Certified correlations of the spin-½ Heisenberg ladder with columnar dimerization

Each cell n ∈ ℤ has spins aₙ, bₙ, cₙ and dₙ of length ½ (ħ = 1), and

H = Σₙ [aₙ·cₙ + bₙ·dₙ + 2 (cₙ·aₙ₊₁ + dₙ·bₙ₊₁) + 0.25 (aₙ·bₙ + cₙ·dₙ)].

Bound the mean of O = aₙ·bₙ, averaged over n, in every ground state, and then other correlations.

Bounds, including those on probabilities, are rounded outwards (lower ones down, upper ones up). Widths and probabilities come from the printed bounds.

The spectrum of O runs from −0.75 to 0.25. A matrix-product state of bond dimension χ = 48 has energy at most U = −3.1213 per cell. A ground state of H is a trial state for H + tΣₙO, so if that operator's energy is at least L(t), then t⟨O⟩ ≥ L(t) − U.

For t = 1, that operator is the sum of the translates of

K = a₂·c₂ + b₂·d₂ + 1.4 c₁·a₂ + 0.6 c₂·a₃ + 2 d₁·b₂ + 1.25 a₂·b₂ + 0.1 c₁·d₁ + 0.15 c₂·d₂.

The sectors of K begin at −3.368 for total spin ½, −2.809 for 3/2, −1.245 for 5/2 and 1.875 for 7/2. So ⟨O⟩ ≥ (−3.368 + 3.1213)/1 ≥ −0.247.

For t = −2, take

K = a₁·c₁ + b₁·d₁ + 2 c₁·a₂ + 2 d₁·b₂ + 0.1 a₁·b₁ − 1.85 a₂·b₂ + 0.25 c₁·d₁.

The sectors of K begin at −3.325 for total spin 0, −3.361 for 1, −1.241 for 2 and 1.125 for 3. So ⟨O⟩ ≤ (−3.361 + 3.1213)/(−2) ≤ 0.120.

Averaged over translations, any state's density matrix on the consecutive sites a₁, b₁, c₁, d₁, a₂, b₂, c₂, d₂, a₃, b₃, c₃ (written a₁…c₃) has equal marginals on its first and last seven spins. Minimizing the energy over all such matrices, at round values of t picked with hindsight from the optimization below, gives:

t | L(t) | ⟨O⟩
−1 | −3.142 | ≤ 0.021
−0.5 | −3.129 | ≤ 0.016
−0.2 | −3.1336 | ≤ 0.062
0.2 | −3.1565 | ≥ −0.176
0.5 | −3.188 | ≥ −0.134
1 | −3.269 | ≥ −0.148

With t optimized for each side, and shown rounded, the interval closes as follows. Each row rests on separate certificates, which are not printed. Widths are fractions of the operator's spectral range.

best cluster tried of each length, by L(0) | L(0) | best t (lower, upper) | ⟨O⟩ | width | time
a₁…b₂ | −3.249 | 0.751, −1.66 | −0.359 to 0.117 | 48% | 0.07 s
c₁…a₃ | −3.246 | 1.328, −1.8 | −0.237 to 0.103 | 34% | 0.09 s
a₁…d₂ | −3.246 | 1.33, −1.81 | −0.235 to 0.103 | 34% | 0.1 s
b₁…b₃ | −3.194 | 1.017, −1.29 | −0.191 to 0.069 | 26% | 0.2 s
a₁…b₃ | −3.143 | 0.545, −0.619 | −0.134 to 0.014 | 15% | 0.7 s
a₁…c₃ | −3.143 | 0.55, −0.62 | −0.133 to 0.014 | 15% | 3 s

Without any U, a₁…c₃ allows −0.75 to 0.25; with U = −1.62499 (χ = 1), −0.663 to 0.25; with U = −2.301 (χ = 2), −0.535 to 0.247; with U = −3.05 (χ = 4), −0.218 to 0.085; with U = −3.119 (χ = 8), −0.137 to 0.018.

The same method bounds other means. The last two columns, from the density matrix that gives L(0) and from the trial state, are uncertified.

operator | spectral range | proved on a₁…c₃ | width | at L(0) | trial state
aₙ·cₙ | 1 | −0.261 to −0.061 | 20% | −0.155 | −0.118
cₙ·aₙ₊₁ | 1 | −0.740 to −0.636 | 10% | −0.701 | −0.714
aₙ·bₙ | 1 | −0.133 to 0.014 | 15% | −0.057 | −0.056
bₙ·cₙ | 1 | −0.041 to 0.091 | 13% | 0.029 | 0.022
dₙ·aₙ₊₁ | 1 | −0.015 to 0.113 | 13% | 0.053 | 0.053
bₙ·aₙ₊₁ | 1 | −0.101 to 0.039 | 14% | −0.029 | −0.022
aₙ·aₙ₊₁ | 1 | 0.054 to 0.176 | 12% | 0.120 | 0.098
bₙ·cₙ₊₁ | 1 | −0.103 to 0.091 | 19% | 0.028 | 0.008
aₙ·cₙ₊₁ | 1 | −0.208 to 0.053 | 26% | −0.131 | −0.022

These averages over n have consequences. The spins cₙ and aₙ₊₁ are entangled for at least some n, as −0.636 < −0.25, the limit for separable states, and form a singlet with mean probability 88.6 to 99.0%. The signs of ⟨aₙ·bₙ⟩, ⟨bₙ·cₙ⟩, ⟨dₙ·aₙ₊₁⟩, ⟨bₙ·aₙ₊₁⟩, ⟨bₙ·cₙ₊₁⟩ and ⟨aₙ·cₙ₊₁⟩ stay open.